Bottom of the lowest band, from local energies, in a centred rectangular lattice with plane group c2mm

A particle in the infinite continuum has H = −∇² + V, where

V = C₁ + 0.4 C₂
C₁ = cos x cos y
C₂ = cos 2x

The coordinates are the phases bᵢ·r of the conventional cell's reciprocal basis, so ∇² = ∂x² + 1.5∂y², with energies in units of ħ²b₁²/2m. Reciprocal vectors G = (h, j) have integer entries with h + j even, and |G|² = h² + 1.5j². Bound the least energy E₀, which is measured from V's mean.

Bounds are rounded outwards (lower ones down, upper ones up). Percentages come from the printed numbers.

Term by term V ≥ −(1×1 + 0.4×1) = −1.4, and subdividing the cell proves V ≥ v = −0.713. To improve on E₀ ≥ −0.713, write H = (∇ + ∇S)†·(∇ + ∇S) + ε, with S real and periodic. Here ε = V + ∇²S − |∇S|² is the local energy of exp(−S). The first term is nonnegative and annihilates exp(−S), so min ε ≤ E₀ ≤ max ε (Barta).

Build S from C₁ and C₂. Each symmetrized wave C below has −∇²C = tC, so its coefficient in ∇Cᵢ·∇Cⱼ is that in CᵢCⱼ times (tᵢ + tⱼ − t)/2.

wave | t | size at most
C₁ | 2.5 | 1
C₂ | 4 | 1
C₃ = cos 2y | 6 | 1
C₄ = cos 2x cos 2y | 10 | 1
C₅ = cos 3x cos y | 10.5 | 1
C₆ = cos 4x | 16 | 1

C₁² = 1/4 + (1/4) C₂ + (1/4) C₃ + (1/4) C₄, so |∇C₁|² = 5/8 + (1/8) C₂ − (1/8) C₃ − (5/8) C₄
C₁C₂ = (1/2) C₁ + (1/2) C₅, so ∇C₁·∇C₂ = C₁ − C₅
C₂² = 1/2 + (1/2) C₆, so |∇C₂|² = 2 − 2 C₆

For S = s₁C₁ + s₂C₂, ε has mean −0.625 s₁² − 2 s₂², and its terms include C₁ times 1 − 2.5 s₁ − 2 s₁s₂ and C₂ times 0.4 − 4 s₂ − 0.125 s₁².

The coefficients 0.4 and 0.1 would make ∇²S cancel V. Tuned for a term-by-term estimate, S = 0.37 C₁ + 0.096 C₂ gives
ε = −0.1039945 + 0.00396 C₁ − 0.0011125 C₂ + 0.0171125 C₃ + 0.0855625 C₄ + 0.07104 C₅ + 0.018432 C₆.
The waves add up to at most 0.1973 in size, so E₀ ≥ −0.302.

Tuned for the true minimum, S = 0.32 C₁ + 0.086 C₂ gives
ε = −0.078792 + 0.14496 C₁ + 0.0432 C₂ + 0.0128 C₃ + 0.064 C₄ + 0.05504 C₅ + 0.014792 C₆.
At (π/2, 0), ε ≈ −0.158, and subdivision proves −0.163 ≤ ε ≤ 0.26 everywhere.

Since min ε is concave in S, it can be maximized numerically, and then proved by subdivision. The listed waves join S in order of their terms' sizes in the last ε above. The shortfall is measured from the upper end of −0.1021590 ≤ E₀ ≤ −0.1021589, which Ritz's method and a Schur complement give in 508 fully symmetric functions (the ground state is positive, so it has that symmetry).

waves in S | rounded coefficients of C₁, C₂ | E₀ ≥ | relative shortfall | time
C₁ and C₂ | 0.32, 0.086 | −0.161 | 58% | 38 ms
+ C₄, C₅ | 0.35, 0.090 | −0.124 | 21% | 47 ms
+ C₃, C₆ | 0.36, 0.093 | −0.1089 | 6.6% | 82 ms
+ 6 more from the previous row's ε | 0.37, 0.094 | −0.10279 | 0.62% | 0.1 s
+ 12 more from the previous row's ε | 0.37, 0.094 | −0.102172 | 0.013% | 0.5 s

The dual of the first row minimizes the energy over densities subject only to the uncertainty relation ⟨−∇²⟩ ≥ (25/16) ⟨C₁⟩²/⟨5/8 + (1/8) C₂ − (1/8) C₃ − (5/8) C₄⟩ and those for other mixtures of C₁ and C₂. These means are uncertified:

mean of | relaxed density | ground state
C₁ | −0.26 | −0.16
C₂ | −0.034 | −0.061
−∇² | 0.11 | 0.085

Second-order perturbation theory gives −1²×(1/4)/2.5 − 0.4²×(1/2)/4 ≈ −0.1200, which is provably too low, by about 17% of |E₀|.